The mixture A₄B in a one-dimensional trap, with Gaussian forces

Four bosons A of mass 6 and one particle B of mass 1 move in ℝ, each with p²/2m + ½mx² (ħ = ω = 1). A pair at distance r has V = 2 exp(−r²) for AA and V = −4 exp(−r²) for AB. E is the ground-state energy.

Bounds, including those on the pairs' levels, are rounded outwards (lower ones down, upper ones up). The gap and percentages come from the printed numbers.

The total mass is 24 + 1 = 25. Post's identity makes H − 1/2 a sum of pair terms ½wp² + ½kr² + V, with k = mm′/25 and w = (m + m′)²/(25mm′). Bazley's projection certifies their levels.
pair | number | k | w | √(wk) | first order | level ≥
AA | 6 | 36/25 | 4/25 | 0.4800 | 0.2400 + 1.7321 | 1.7316
AB | 4 | 6/25 | 49/150 | 0.2800 | 0.1400 − 2.7175 | −3.2392
So E ≥ 0.5 + 6 × 1.7316 − 4 × 3.2392 = −2.0672.

The internal kinetic energy of A₄ can be reshared, since any normalized mix of pᵢ − P/N, pⱼ − P′/N′ and two species' relative momentum is conjugate to r, with P and P′ their total momenta. A share s from N bosons of total mass M gives like pairs w = 4s/M, and n unlike pairs √w = Σ√(s(N − 1)²/Mn) + √((M + M′)²/25MM′n). A gives 0.5 (was 24/25) to AA and 0.5 (was 1/25) to AB (0.28 s to optimize).
pair | w, rounded down | √(wk) | first order | level ≥
AA | 0.5 × 1/6 ≥ 0.083333 | 0.3464 | 0.1732 + 1.7956 | 1.6764
AB | [√(0.5 × 3/32) + √(25/96)]² ≥ 0.52826 | 0.35607 | 0.1780 − 2.5382 | −3.0529
Now E ≥ 0.5 + 6 × 1.6764 − 4 × 3.0529 = −1.6532.

From above take exp(−½Σar²), with a = 0.66 for AA and 1.1 for AB. A pair has ⟨r²⟩ = (1/2)R and ⟨exp(−r²)⟩ = (1 + R)^(−1/2), where R is its resistance in a network of conductances a. Modes within A have stiffness 4 × 0.66 + 1 × 1.1 = 3.74. Energies are rounded up.
pair | R | (1/4)a(1/m + 1/m′) | (1/4)kR | ⟨V⟩ | all such pairs
AA | 2/3.74 ≈ 0.5348 | 0.0550 | 0.1926 | 1.6144 | 11.1720
AB | (3/4)/3.74 + 1/4.400 ≈ 0.4278 | 0.3209 | 0.0257 | −3.3475 | −12.0036
With the centre of mass, E ≤ −0.3316.

So −1.6532 ≤ E ≤ −0.3316. The gap 1.3216 is 5.7% of the trial state's Σ|⟨V⟩| = 23.1, and resharing closed 24% of Post's. Gaussians of the unrounded widths overshoot the reshared levels by totals of 1.0174 for AA and 0.1592 for AB, leaving 0.1450 for the trial state's extra kinetic energy and rounding. Attraction wins, as E is below the free 2.5. Without the trap this state has internal energy −2.090 or less, so some of the atoms bind by themselves.

Changing only AB gives:
V for AB | A's share to AB | Post | reshared | upper
4 exp(−r²) | 0.26 | 14.450 | 14.536 | 18.631
−2 exp(−r²) | 0.37 | 5.014 | 5.206 | 6.156
−8 exp(−r²) | 0.63 | −16.746 | −15.941 | −14.175